Casimir inequalities for the spin-1 Heisenberg bond-alternating diamond chain

Each cell n ∈ ℤ has spins aₙ, bₙ and cₙ of length 1 (ħ = 1), and

H = Σₙ [2 (aₙ·bₙ + aₙ·cₙ) + bₙ·aₙ₊₁ + cₙ·aₙ₊₁ + 3 bₙ·cₙ].

Bound the ground-state energy per cell, e, in exact rationals by adding angular momenta.

Bounds and percentage ranges are rounded outwards (lower ends down, upper ends up). The gap and percentages come from the printed bounds.

Averaged over n, let x = ⟨aₙ·bₙ + aₙ·cₙ⟩/2, y = ⟨bₙ·aₙ₊₁ + cₙ·aₙ₊₁⟩/2 and z = ⟨bₙ·cₙ⟩, so that e = 4x + 2y + 3z. A block here is two groups of spins, with one coupling inside each and one between them. The pairs in a group of total length A add up to [A(A + 1) − Σs(s + 1)]/2, and groups of lengths A ≥ B have a scalar product in [−B(A + 1), AB]. A block's lowest level, averaged over its images under the lattice's symmetries, is a linear inequality on the means, and a linear program combines these.

Single bonds give x ≥ −2, y ≥ −2 and z ≥ −2, so e ≥ −8 − 4 − 6 = −18.

Blocks of three spins:
- (a₁ + b₁ + c₁)² ≥ 0 puts its three pairs' sum at or above (0 − 3×2)/2, so 2x + z ≥ −3 (the last optimum had −6).
- (b₁ + c₁ + a₂)² ≥ 0 puts its three pairs' sum at or above (0 − 3×2)/2, so 2y + z ≥ −3 (was −6).
Then e = 2(2x + z) + (2y + z) ≥ −6 − 3 = −9. An optimal point is x = −1, y = −1, z = −1.

Blocks of four spins:
- With b₁ + c₁ of length 0, 1 or 2, (a₁ + a₂)·(b₁ + c₁) + 3 b₁·c₁ is at least 0 − 6 = −6, −3 − 3 = −6 or −6 + 3 = −3, so 2x + 2y + 3z ≥ −6 (was −7).
- With b₁ + c₁ of length 0, 1 or 2, 2 (a₁ + a₂)·(b₁ + c₁) + 3 b₁·c₁ is at least 0 − 6 = −6, −6 − 3 = −9 or −12 + 3 = −9, so 4x + 4y + 3z ≥ −9 (was −11).
Then e = (1/3)(2x + 2y + 3z) + (1/3)(4x + 4y + 3z) + (2x + z) ≥ −2 − 3 − 3 = −8. An optimal point is x = −1, y = −1/2, z = −1. Such blocks of five or six gain nothing in x, y and z alone.

All two-group blocks of up to six among seven consecutive spins (ordered a₁, b₁, c₁, a₂, …), with 11 unknowns, stay at −8.

From above, take products of blocks in which two groups at full length are coupled to their least total spin. The projection theorem gives the moments, and a bond between blocks has their product. Periods of 1, 2 and 3 cells were searched.
- Single spins, repeated every cell: point a₁, c₁ up and b₁ down. Then x = (−1 + 1)/2 = 0, y = (1 − 1)/2 = 0 and z = −1, so e ≤ −3.
- Pairs, repeated every cell: couple b₁ with c₁ to a singlet, so that ⟨b₁·c₁⟩ = −2; point a₁ up. Then x = 0, y = 0 and z = −2, so e ≤ −6.
- Up to five spins: nothing lower was found.

Numerically, locally translation-invariant density matrices on 7 spins certify e ≥ −7.479 (0.6 s for the best cluster tried), and a matrix-product state of bond dimension 32 certifies e ≤ −7.377 (0.9 s). The gap between the rational bounds −8 and −6 is 2.00, about 27% of |e| ≈ 7.377. By the numerical bounds, the rational lower bound's own error is 26 to 32% of that gap.

The matrix-product state has x = −0.892, y = −0.404 and z = −1.000 (uncertified). Its excess over −8 is the sum of each inequality's slack times its multiplier:

inequality | slack | multiplier | product
2x + 2y + 3z ≥ −6 | 0.408 | 1/3 | 0.136
4x + 4y + 3z ≥ −9 | 0.816 | 1/3 | 0.272
2x + z ≥ −3 | 0.216 | 1 | 0.216

These products, from the rounded means, add up to 0.624.

With coupling J on the z bonds, e = 4x + 2y + Jz. Other blocks then matter too:
- With b₁ + c₁ of length 0, 1 or 2, 2 a₁·(b₁ + c₁) + b₁·c₁ is at least 0 − 2 = −2, −4 − 1 = −5 or −6 + 1 = −5, so 4x + z ≥ −5.
- a₂·(b₁ + c₁ + b₂ + c₂) ≥ −1×(4 + 1), so x + y ≥ −5/2.
- a₂·(c₁ + b₂ + c₂) ≥ −1×(3 + 1), so 2x + y ≥ −4.
- With b₁ + c₁ of length 0, 1 or 2, a₁·(b₁ + c₁) + 2 b₁·c₁ is at least 0 − 4 = −4, −2 − 2 = −4 or −3 + 2 = −1, so x + z ≥ −2.
- With b₁ + c₁ of length 0, 1 or 2, a₂·(b₁ + c₁) + 2 b₁·c₁ is at least 0 − 4 = −4, −2 − 2 = −4 or −3 + 2 = −1, so y + z ≥ −2.

J | optimal x, y, z | e ≥
0 to 1/2 | −3/2, −1, 1 | −8 + J
1/2 to 2 | −4/3, −7/6, 1/3 | −23/3 + (1/3)J
2 to 5 | −1, −1/2, −1 | −5 − J
5 to 8 | 0, 0, −2 | −2J

The trial state that gave −6 now has energy −2J, so it is a ground state for 5 ≤ J ≤ 8.